Foreseeing from small pieces where a 2-RDM bound needs help: two C–N π bonds and one Ni–C σ bond of NiCN⁺

NiCN⁺. It lies along z. Bond lengths in Å: Ni–C 1.84; C–N 1.17. We keep 6 electrons in 6 localized RHF/def2-SVP orbitals, and freeze the other 34. Filled in the mean field: 1 = σ(Ni–C), 2 = πx(C–N), 3 = πy(C–N). Empty: 4 = σ*(Ni–C), 5 = πx*(C–N), 6 = πy*(C–N).

H = Σ h_pq E_pq + ½ Σ (pq|rs)(E_pq E_rs − δ_qr E_ps), where E_pq = a_p†a_q + b_p†b_q, and a and b annihilate up and down electrons. Our bounds are for this finite model, defined by these rounded integrals, with h_pq = h_qp, (pq|rs) = (qp|rs) = (rs|pq) and all others zero. All energies are in millihartree.
h11 = −2953, h22 = −2806, h33 = −2806, h44 = −1806, h55 = −2508, h66 = −2508, h14 = 387, h25 = −107, h36 = −107
(11|11) = 607, (11|22) = 377, (11|33) = 377, (11|44) = 407, (11|55) = 409, (11|66) = 409, (22|22) = 512, (22|33) = 471, (22|44) = 246, (22|55) = 521, (22|66) = 484, (33|33) = 512, (33|44) = 246, (33|55) = 484, (33|66) = 521, (44|44) = 468, (44|55) = 262, (44|66) = 262, (55|55) = 559, (55|66) = 515, (66|66) = 559
(12|12) = 24, (13|13) = 24, (14|14) = 87, (15|15) = 39, (16|16) = 39, (23|23) = 20, (24|24) = 5, (25|25) = 154, (26|26) = 15, (34|34) = 5, (35|35) = 15, (36|36) = 154, (45|45) = 10, (46|46) = 10, (56|56) = 22
(11|14) = −94, (11|25) = 112, (11|36) = 112, (22|14) = −78, (22|25) = −32, (22|36) = −29, (33|14) = −78, (33|25) = −29, (33|36) = −32, (44|14) = 36, (44|25) = 60, (44|36) = 60, (55|14) = −90, (55|25) = −38, (55|36) = −34, (66|14) = −90, (66|25) = −34, (66|36) = −38
(12|15) = 29, (12|24) = −9, (12|45) = −13, (13|16) = 29, (13|34) = −9, (13|46) = −13, (14|25) = −33, (14|36) = −33, (15|24) = −12, (15|45) = −17, (16|34) = −12, (16|46) = −17, (23|26) = −2, (23|35) = −2, (23|56) = 19, (24|45) = 6, (25|36) = 124, (26|35) = 15, (26|56) = −2, (34|46) = 6, (35|56) = −2

We want to raise a lower bound on the energy E of the lowest singlet. In a large molecule, trying every condition would be too slow. Can small pieces of it, as in the method of increments, tell us which to add? The variational 2-RDM (two-electron reduced density matrix) lower bound, or bootstrap, is a semidefinite program. Its unknowns are the one- and two-body moments (expectation values), and it minimizes ⟨H⟩ under conditions that the true state meets. The moments that it finds, the minimizer, need not be those of any state. They can be taken real, and averaged over spin rotations and the changes of orbitals' signs that leave H unchanged. We start with the sum rules ⟨N⟩ = 6, ⟨E_pq N⟩ = 6⟨E_pq⟩ and ⟨S²⟩ = 0, and with ⟨O†O⟩ ≥ 0 for every O that removes two electrons (the P condition), adds two (Q) or moves one (G). At each step we try several further conditions, and keep the cheapest that gains at least half as much as the best.

For orbital 1, say, α1 = a1†a1, β1 = b1†b1, α1′ = 1 − α1, n1 = E11, m1 = 2 − n1, S1 is its spin, and z1, s1 and d1 project on zero, single and double occupation. A configuration lists the number of electrons in each orbital. The upper bound comes from a trial state, here the lowest singlet eigenvector, at −10829.755. Its main configurations, with their weights rounded down, are 222000 92.1%, 211011 2.3%, 202020 1.8%, 220002 1.8%, 022200 0.56%, 112110 0.23%. Numbers are computed in floating point unless they are called proved. Proved bounds are rounded outwards. Unproved energies and gains can be off by 1 in their last digit, as we round them so that they add up. Working uses the printed numbers, an expectation value given without working uses the unrounded moments, and a 0 may be a small number rounded.

We group each empty orbital with the filled one with which it has the largest exchange integral (pq|pq), which gives {1,4}, {2,5} and {3,6}. A piece is a few of these groups, with the other orbitals frozen at their mean-field occupations. P, Q and G are exact for two electrons or two holes, so the error starts with pairs of groups. We compare them with the lowest singlet of each such piece that has two to four empty orbitals.
piece | filled orbitals | largest integral that excites both | gap
{1,2,4,5} | σ(Ni–C) and πx(C–N) | (14|25) = −33 | 1.791
{1,3,4,6} | σ(Ni–C) and πy(C–N) | (14|36) = −33 | 1.791
{2,3,5,6} | πx(C–N) and πy(C–N) | (25|36) = 124 | 2.812
If these errors simply added, the whole bound's would be 6.394.

Step 1. P, Q and G give −10837.167, which leaves a gap of 7.412. We show a few of the moments, rounded, in units of 10⁻⁴. We mostly pick ones that differ a lot from the trial state's, or that a test below depends on.
moment | meaning | trial state | minimizer
d4 | σ*(Ni–C) doubly occupied | 62 | 97
z1 | σ(Ni–C) empty | 71 | 127
m1m2 | holes in σ(Ni–C) times holes in πx(C–N) | 42 | 191
m1m3 | holes in σ(Ni–C) times holes in πy(C–N) | 42 | 191
m1n4 | holes in σ(Ni–C) times electrons in σ*(Ni–C) | 312 | 501
E12E54 | electrons from πx(C–N) to σ(Ni–C) and from σ*(Ni–C) to πx*(C–N) | 283 | 360
E52E63 | electrons from πx(C–N) to πx*(C–N) and from πy(C–N) to πy*(C–N) | −2931 | −3328
Against the trial state, the minimizer changes the terms of H that move no electrons by +11.34. Among the others, it saves most on moving two electrons from πx(C–N) and πy(C–N) to πx*(C–N) and πy*(C–N) (−9.49).
With K = n4 + n5 + n6 electrons excited, ⟨K(K − 1)⟩/⟨K⟩ would be 1 for double excitations alone. It is 1.14 in the trial state and 1.43 in the minimizer, whose excitations come in larger bunches.

To find the numbered tests, we scan thousands of simple inequalities at the minimizer, and pick a few that it breaks, favouring short ones with a large estimated gain.

(1) X = α4 + β4 − β1′ takes integer values, so X(X − 1) ≥ 0.
⟨½X(X − 1)⟩ = ⟨β1′ − β1′α4 − β1′β4 + α4β4⟩ = 141 − 119 − 131 + 97 = −12, which is impossible. The trial state gives 9.1.

Erdahl's T2 condition is ⟨O†O + OO†⟩ ≥ 0 for any sum O of products of a creator followed by two annihilators. The three-body terms cancel.
(2) This tests the amplitude for moving two electrons from πx(C–N) and σ*(Ni–C) to σ(Ni–C) and πx*(C–N) with the T2 operators u = b1†a1a4, v = b2†a1a5 and w = b3†a1a6, writing (u,v) for ⟨u†v + vu†⟩.
(u,u) = ⟨α1β1′α4 + α1′β1α4′⟩ = ⟨α1′ − α1′β1′ − α1′α4 + β1′α4⟩ = 141 − 127 − 131 + 119 = 2
(v,v) = ⟨α1β2′α5 + α1′β2α5′⟩ = ⟨α1′ − α1′β2′ − α1′α5 + β2′α5⟩ = 141 − 52 − 49 + 255 = 295
(w,w) = ⟨α1β3′α6 + α1′β3α6′⟩ = ⟨α1′ − α1′β3′ − α1′α6 + β3′α6⟩ = 141 − 52 − 49 + 255 = 295
(u,v) = ⟨−a5†b1†b2a4⟩ = −77
(u,w) = ⟨−a6†b1†b3a4⟩ = −77
(v,w) = ⟨−a6†b2†b3a5⟩ = 111
For O = 6u + v + w, (O,O) = 36(2) + 295 + 295 + 12(−77) + 12(−77) + 2(111) = −964, which is impossible. The trial state gives 162.

T1 is like T2, but for products of three annihilators. Braces limit O to some orbitals. Doublet or quartet limits O to that spin. We can ask that a few orbitals have a positive reduced density matrix, with only the electron numbers and spins that the other orbitals can complete. Its higher moments are new unknowns, shared with any other condition on those orbitals.
A condition's cost is its number of Lagrange multipliers: one for an equation or inequality, and r(r + 1)/2 for each spin block with r rows, which makes 2034 for P, Q and G. Its gain is the rise in the bound when we add it and solve again. Its gain in its piece is defined in the same way, for the piece made of its own orbitals, with the conditions kept so far that lie there.
condition | cost | gain in its piece | gain
T1 on {2,3,5,6} | 220 | 0.786 | 0.684
quartet T2 on {1,2,4,5} | 300 | 1.685 | 1.165
quartet T2 on {1,3,4,6} | 300 | 1.685 | 1.165
quartet T2 on {2,3,5,6} | 300 | 0.786 | 0.478
density matrix of {1,2,4,5} | 860 | 1.791 | 2.348
density matrix of {1,3,4,6} | 860 | 1.791 | 2.348
We keep the density matrix of {1,2,4,5}, and the gap falls to 5.064.

Step 2.
moment | meaning | trial state | minimizer
m1m3 | holes in σ(Ni–C) times holes in πy(C–N) | 42 | 276
m3n6 | holes in πy(C–N) times electrons in πy*(C–N) | 1120 | 1271
n4n6 | electrons in σ*(Ni–C) times electrons in πy*(C–N) | 42 | 274
S1·S6 | spin correlation of σ(Ni–C) and πy*(C–N) | 3 | 40
E52E63 | electrons from πx(C–N) to πx*(C–N) and from πy(C–N) to πy*(C–N) | −2931 | −3210
⟨K(K − 1)⟩/⟨K⟩ is 1.39, against 1.14 in the trial state.

The negative eigenvalues of the whole T1 matrix, over spin orbitals, add up to −886 in those units, with most weight on products of the orbitals 146 (8%), 156 (7%), 334 (7%) and 136 (6%). Those of T2 add up to −4753, led by 6†34 (6%), 3†16 (6%), 6†36 (5%) and 3†36 (3%).

(3) This tests the amplitude for moving two electrons from πy(C–N) and σ*(Ni–C) to σ(Ni–C) and πy*(C–N) with the T2 operators u = a1†a3a6, v = b4†a6b6 and w = b3†b1a6.
(u,u) = ⟨α1′α3α6 + α1α3′α6′⟩ = ⟨α3′ − α1′α3′ + α1′α6 − α3′α6⟩ = 384 − 55 + 58 − 374 = 13
(v,v) = ⟨β4′α6β6 + β4α6′β6′⟩ = ⟨β4 − β4α6 − β4β6 + α6β6⟩ = 121 − 83 − 54 + 255 = 239
(w,w) = ⟨β1β3′α6 + β1′β3α6′⟩ = ⟨β1′ − β1′β3′ − β1′α6 + β3′α6⟩ = 126 − 55 − 84 + 262 = 249
(u,v) = ⟨−a1†b6†b4a3⟩ = −78
(u,w) = ⟨a3†b3†b1a1⟩ = 46
(v,w) = ⟨−b3†b6†b4b1⟩ = −3
For O = 7u + 2v − w, (O,O) = 49(13) + 4(239) + 249 + 28(−78) − 14(46) − 4(−3) = −974, which is impossible. The trial state gives 826.

(4) The spin of πy*(C–N) can couple to σ(Ni–C) only while that holds one electron, and S1·S6 is −¾ in a singlet and ¼ in a triplet. So S1·S6 ≤ ¼ s1.
⟨¼ s1 − S1·S6⟩ = ¼(63) − 40 = −24.25, which is impossible. The trial state gives 13.4.

T2′ extends T2 by letting each of its two squares add its own single annihilators, on any of the same orbitals, to O.
condition | cost | gain in its piece | gain
T1 on {1,2,4,5} | 220 | 0.000 | 0.000
quartet T2 on {2,3,5,6} | 300 | 0.786 | 0.305
density matrix of {1,3,4,6} | 860 | 1.791 | 1.776
density matrix of {2,3,5,6} | 860 | 2.812 | 1.606
T2′ on {1,2,4,5} | 2928 | 0.000 | 0.000
T2′ on {1,3,4,6} | 2928 | 1.790 | 1.415
We keep the density matrix of {1,3,4,6}, and the gap falls to 3.288.

Step 3.
moment | meaning | trial state | minimizer
m2 | holes in πx(C–N) | 700 | 765
m3 | holes in πy(C–N) | 700 | 765
m3n6 | holes in πy(C–N) times electrons in πy*(C–N) | 1120 | 1237
S2·S6 | spin correlation of πx(C–N) and πy*(C–N) | 54 | 72
E52E63 | electrons from πx(C–N) to πx*(C–N) and from πy(C–N) to πy*(C–N) | −2931 | −3163

(5) This tests the amplitude for moving two electrons from πx(C–N) and πx*(C–N) to πy(C–N) and πy*(C–N) with the T2 operators u = a2†a3a6, v = b2†a3b6 and w = b6†b5a6.
(u,u) = ⟨α2′α3α6 + α2α3′α6′⟩ = ⟨α3′ − α2′α3′ + α2′α6 − α3′α6⟩ = 382 − 49 + 60 − 365 = 28
(v,v) = ⟨β2′α3β6 + β2α3′β6′⟩ = ⟨α3′ − β2′α3′ + β2′β6 − α3′β6⟩ = 382 − 114 + 60 − 254 = 74
(w,w) = ⟨β5α6β6′ + β5′α6′β6⟩ = ⟨β6 + β5α6 − β5β6 − α6β6⟩ = 386 + 116 − 50 − 244 = 208
(u,v) = ⟨a2†b6†b2a6⟩ = −48
(u,w) = ⟨a3†b6†b5a2⟩ = −39
(v,w) = 0
For O = 5u + 3v + w, (O,O) = 25(28) + 9(74) + 208 + 30(−48) + 10(−39) + 6(0) = −256, which is impossible. The trial state gives 308.

condition | cost | gain in its piece | gain
T1 on {1,2,4,5} | 220 | 0.000 | 0.000
T1 on {1,3,4,6} | 220 | 0.000 | 0.000
T1 on {2,3,5,6} | 220 | 0.786 | 0.266
quartet T2 on {1,3,4,6} | 300 | 0.000 | 0.000
density matrix of {2,3,5,6} | 860 | 2.812 | 1.292
T2′ on {2,3,5,6} | 2928 | 1.967 | 0.553
We keep the density matrix of {2,3,5,6}, and the gap falls to 1.996.

In one more step we solve with 6 conditions, but find none that narrows the gap, so we stop.

At two of the three steps, a condition with the largest gain in its piece also gained most in the whole. These three additions cost 2580. Leaving out each addition in turn would lose 1.462, 1.462 and 1.292. For comparison, P, Q and G would leave 2.928 with all of T1 at a cost of 2695, or 0.894 with all of T2′ at a cost of 30201.

For the conditions that we kept, the Lagrange multipliers write H as a constant plus terms with nonnegative expectation values (a sum-of-squares certificate, too long to print). Rounding them and the trial state, checking in exact arithmetic and rounding the result outwards proves −10831.752 ≤ E ≤ −10829.755.
Evaluating the certificate in the trial state shows where the remaining gap is, rounded so as to add up: 0.037 in P, 0.044 in Q, 0.838 in G, 0.172 in the density matrix of {1,2,4,5}, 0.172 in the density matrix of {1,3,4,6} and 0.733 in the density matrix of {2,3,5,6}.